Ground-space overlaps and the gap of a 4-state chain with a matrix-product ground state

On an infinite chain with the states |0⟩, |1⟩, |2⟩, |3⟩, Ω has amplitudes ⋯A(s₁)A(s₂)⋯, where
A(0) = [[2,0], [1,−1]]
A(1) = [[1,2], [2,1]]
A(2) = [[2,−1], [−2,1]]
A(3) = [[2,2], [−1,1]]
In H = Σhᵢ, each h projects 2 adjacent sites on the kernel of their density matrix in Ω. Bound the bulk gap Δ.

All bounds are rounded outwards (lower ones down, upper ones up). Percentages come from the printed bounds.

The entries of A(s₁)A(s₂) give the 2-site states that occur in Ω:
(1,1): 4|00⟩ + 2|01⟩ + 4|02⟩ + 4|03⟩ + 4|10⟩ + 5|11⟩ − 2|12⟩ + 3|20⟩ + 6|22⟩ + 5|23⟩ + 6|30⟩ + 6|31⟩ + 2|33⟩
(1,2): 4|01⟩ − 2|02⟩ + 4|03⟩ − 2|10⟩ + 4|11⟩ + |12⟩ + 4|13⟩ + |20⟩ + 3|21⟩ − 3|22⟩ + 3|23⟩ − 2|30⟩ + 6|31⟩ + 6|33⟩
(2,1): |00⟩ − |01⟩ + 4|02⟩ + 3|03⟩ + 5|10⟩ + 4|11⟩ + 2|12⟩ + 3|13⟩ − 3|20⟩ − 6|22⟩ − 5|23⟩ − |30⟩ + |31⟩ − 4|32⟩ − 3|33⟩
(2,2): |00⟩ + |01⟩ − 2|02⟩ + |03⟩ − |10⟩ + 5|11⟩ − |12⟩ + 5|13⟩ − |20⟩ − 3|21⟩ + 3|22⟩ − 3|23⟩ − |30⟩ − |31⟩ + 2|32⟩ − |33⟩
They span 4 of 16 dimensions. Products of length 1 span all 2×2 matrices and 2 sites have exactly 4 zero-energy states. So on any longer stretch those differ only by their end indices, and Ω is the infinite chain's only one.

Lower bounds. Let εₘ be the least nonzero level of m consecutive terms with open ends. Terms more than 1 apart commute, so their products are ≥ 0, and ‖h‖ ≤ 1. Squaring the block and adding its translates, as Knabe did, then gives Δ ≥ (mεₘ − 1)/(m − 1). Gosset and Mozgunov's weights j(m + 1 − j) on the terms give (25/21)(ε₄ − 1/5) at m = 4. A semidefinite program also finds a γ for which H² − γH splits into positive m-term pieces and positive distant products, so Δ ≥ γ.
m | largest matrix | εₘ ≥ | Knabe | Gosset–Mozgunov | unknowns in the program | γ | seconds
2 | 64 | 0.2598 | none | none | 78 | 0.290 | 0.03
3 | 256 | 0.2837 | none | none | 1830 | 0.3207 | 3
4 | 1024 | 0.2941 | 0.0588 | 0.112 | – | not run | 0.8

The transfer map E(X) = ΣA(s)XA(s)ᵀ is [[13,4,4,9], [−2,3,4,3], [−2,4,3,3], [10,−2,−2,4]] on X₁₁,X₁₂,X₂₁,X₂₂. From (x + 1)(x − 19)(x² − 5x + 14) = 0 its top eigenvalue is λ = 19, with left eigenvector L = [[32,7], [7,22]] and right R = diag(3, 2). The next in modulus is 3.74e^(±0.27πi), so the correlation length is 0.615.

Inner products of n-site ground states are entries of Eⁿ:
E²: [[243,62,62,177], [−10,11,10,15], [−10,10,11,15], [178,18,18,94]]
E³: [[4681,1052,1052,3267], [−22,3,4,33], [−22,4,3,33], [3182,650,650,2086]]
E⁴: [[89315,19554,19554,61509], [30,−129,−130,−45], [30,−130,−129,−45], [59626,13106,13106,40882]]
They fix δ = ‖G_XY G_YZ − G_XYZ‖, where G projects on the zero-energy states of adjacent stretches X, Y, Z. Following Fannes, Nachtergaele and Werner, cover the chain by blocks XY of m terms, s = |X| = |Z| sites apart. Each is at least εₘ(1 − G), and those projectors add up to an operator with gap at least 1 − 2δ. Averaging over the s placements gives Δ ≥ (s/m)εₘ(1 − 2δ):
2+1+2 sites: δ ≤ 0.593, no bound
2+2+2 sites: δ ≤ 0.138, Δ ≥ (2/3)·0.2837·0.724 ≥ 0.136
3+2+3 sites: δ ≤ 0.137, Δ ≥ (3/4)·0.2941·0.726 ≥ 0.160
Nachtergaele's martingale method instead sorts an excitation by the leftmost site Z at which it leaves the ground space. If YZ has n sites and m terms, X is infinite and δ√n < 1, then Δ ≥ εₘ(1 − δ√n)²/m:
∞+2+1 sites: δ ≤ 0.139, δ√3 ≤ 0.241, Δ ≥ 0.2598·0.759²/2 ≥ 0.0748
∞+3+1 sites: δ ≤ 0.0183, δ√4 ≤ 0.037, Δ ≥ 0.2837·0.963²/3 ≥ 0.0876
∞+4+1 sites: δ ≤ 0.00224, δ√5 ≤ 0.006, Δ ≥ 0.2941·0.994²/4 ≥ 0.0726

One site has density matrix [[578,357,180,246], [357,800,−100,479], [180,−100,560,320], [246,479,320,722]]/2660. A single mode Σₓe^(ikx)(Oₓ − ⟨O⟩)Ω is orthogonal to Ω, so Δ is at most its energy f/S, where f and S are the Fourier sums over all x of ⟨O₀†HOₓ⟩ and of the connected Cₓ = ⟨O₀†Oₓ⟩. Cₓ and S come from unrounded values. The 9 best distinct bounds from the |s⟩⟨t|, with k the best multiple of π/2 or π/3 for each O:
O | ⟨O⟩ | C₀, C₁, C₂ | f | k | S | Δ ≤
|0⟩⟨1| | 51/380 | 0.283, −0.0195, 0.0101 | 0.414 − 0.0115 cos k | π | 0.339 | 1.26
|1⟩⟨0| | 51/380 | 0.199, −0.0195, 0.0101 | 0.244 − 0.0536 cos k | 0 | 0.184 | 1.04
|1⟩⟨1| | 40/133 | 0.210, 0.0477, 0.0135 | 0.2709 + 0.03930 cos k | 0 | 0.3357 | 0.925
|1⟩⟨3| | 0.180 | 0.239, 0.0122, −0.00184 | 0.2928 + 0.01459 cos k | π/3 | 0.2545 | 1.18
|2⟩⟨0| | 9/133 | 0.213, 31/17689, −0.000122 | 0.2796 + 0.01709 cos k | π | 0.2103 | 1.25
|2⟩⟨2| | 4/19 | 60/361, 20/361, 88/6859 | 0.168 + 0.0276 cos k | 0 | 0.305 | 0.642
|2⟩⟨3| | 16/133 | 0.257, −4/17689, −0.00481 | 0.366 + 0.000164 cos k | π/2 | 0.266 | 1.38
|3⟩⟨0| | 0.0925 | 0.209, 0.0263, −0.0131 | 0.269 + 0.0219 cos k | π/3 | 0.256 | 1.10
|3⟩⟨1| | 0.180 | 0.268, 0.0122, −0.00184 | 0.351 + 0.00399 cos k | 0 | 0.288 | 1.24
Optimizing a plane wave of one tensor that replaces the A's on 1, 2, 3, 4 sites (12, 48, 192, 768 parameters, 2 s) gives Δ ≤ 0.3236, 0.3223, 0.3222, 0.3222 at k = 0.

So 0.3207 ≤ Δ ≤ 0.3222, a width of 0.47% of the upper bound. Overlapping blocks reach 50% of the upper bound, and the martingale method 27%.